Magnetization steps of spins 1/2 on a 10-site fragment of the body-centred cubic lattice

All 10 sites have spin s = 1/2. H = Σ J Sᵢ·Sⱼ over 11 bonds:
J = 1 on 1–4, 1–5, 2–6, 2–7, 3–7, 4–7, 4–8, 4–9, 5–9, 6–10, 7–10
Bound the lowest energy E(S) of each total spin. With M the total Sᶻ, which M are provably the ground state's in H − hM?

Bounds on E(S) are rounded outwards (lower ones down, upper ones up), and the largest ε is rounded up. Gaps, steps and percentages come from the printed numbers.

The polarized state has E(5) = 11×0.25 = 2.75. A magnon Σ uᵢS⁻ᵢ lowers this by ε if εuᵢ = Σⱼ J sⱼ(uᵢ − uⱼ). Here Σⱼ J sⱼ is 1 on {1,2,5,6,9,10}, 0.5 on {3,8} and 2 on {4,7}, which leads to ε(ε − 1)²(ε³ − 4ε² + (9/2)ε − 5/4)(ε⁴ − 5ε³ + 7ε² − (11/4)ε + 1/4) = 0. The largest ε is the top root of ε⁴ − 5ε³ + 7ε² − (11/4)ε + 1/4, just under 2.9077. Magnons are bosons whose hard cores and SᶻSᶻ repulsion (J > 0) only raise the energy, so E(5 − k) ≥ 2.75 − 2.9077k, and ε is the saturation field.

For S = 2, split H − M into solvable pieces, whose minima add up to a lower bound. S(A) sums the spins on the sites A, and a ⊗ b → c gives the sizes of two spins and of their sum. M′ is a piece's own M:
  0.5 S₃·S₇ − 0.5M′ is least at 1/2 ⊗ 1/2 → 0: 0.5×(−0.75) − 0.5×0 = −0.375; likewise S₄·S₈
  0.5 S₄·S(1,7,8,9) is least at 1/2 ⊗ 2 → 3/2: 0.5×(−1.5) = −0.75; likewise S₇·S(2,3,4,10)
  0.5 S₅·S(1,9) − 0.5M′ is least at 1/2 ⊗ 1 → 1/2: 0.5×(−1) − 0.5×(1/2) = −0.75; likewise S₆·S(2,10)
  0.5 S(1,9)·S(4,5) − 0.5M′ is least at 1 ⊗ 1 → 0: 0.5×(−2) − 0.5×0 = −1; likewise S(2,10)·S(6,7)
Bonds in several pieces get their full J: 2×0.5 = 1 on 1–4, 1–5, 3–7, 4–7 (and bonds equivalent by symmetry). The pieces' fields total 2×0.5 = 1 on 1, 2, 4, 5, 6, 7, 9, 10; 0.5 on 3, 8. The field missing on single spins costs at most 2×0.5×(1/2) = 0.5. The sum is −2×0.375 − 2×0.75 − 2×0.75 − 2×1 − 0.5 = −6.25, so at M = S, E(S) ≥ −6.25 + S.

A moment bound minimizes ⟨H⟩ requiring only ⟨O†O⟩ ≥ 0 for spin polynomials O of a given degree (at degree 3, scalars and vectors on connected sites), and that S² acts as S(S+1) in the moments used. From degree 2 it also uses two facts about a sector's lowest state: ⟨[H, Sᵢ·Sⱼ×Sₖ]⟩ = 0, and ⟨[O, [H, O]]⟩ ≥ 0 for O = Σ c Sᵢ·Sⱼ. At S = 2 the sizes are 17 (<0.1 s), 175 (0.1 s) and 264 (0.2 s) moments. Certified bounds on E(S), with the pieces retuned for each S:
S | multiplets | magnons ≥ | pieces ≥ | degree 1 ≥ | degree 2 ≥ | degree 3 ≥ | trial ≤
4 | 9 | −0.158 | −0.250 | −5.056 | −0.158 | −0.158 | −0.157
3 | 35 | −3.066 | −2.660 | −6.543 | −2.133 | −2.112 | −2.109
2 | 75 | −5.974 | −4.250 | −7.514 | −3.552 | −3.461 | −3.446
1 | 90 | −8.881 | −4.750 | −8.036 | −4.460 | −4.455 | −4.454
0 | 42 | −11.789 | −4.750 | −8.251 | −4.552 | −4.551 | −4.550

Relative to the spectrum's width, about 2.75 + 4.55 = 7.3, the worst gaps to the trial energies are 99.2% for magnons (at S = 0), 11% for pieces (at S = 2), 67% for degree 1 (at S = 4), 1.5% for degree 2 (at S = 2) and 0.21% for degree 3 (at S = 2).

M = S is lowest wherever its trial energy − hS is below the lower bound − hS′ of every other spin S′. That proves these steps below saturation:
  M = 0 between h = 0 and −4.455 + 4.55 = 0.095
  M = 1 between h = −4.454 + 4.551 = 0.097 and −3.461 + 4.454 = 0.993
  M = 2 between h = −3.446 + 4.455 = 1.009 and −2.112 + 3.446 = 1.334
  M = 3 between h = −2.109 + 3.461 = 1.352 and −0.158 + 2.109 = 1.951
  M = 4 between h = −0.157 + 2.112 = 1.955 and 2.75 + 0.157 = 2.907
The widest of these, at 4/5 of the full M, spans 33% of the saturation field. The graph is bipartite, so Lieb–Mattis gives S = 0 at h = 0 without any numerics.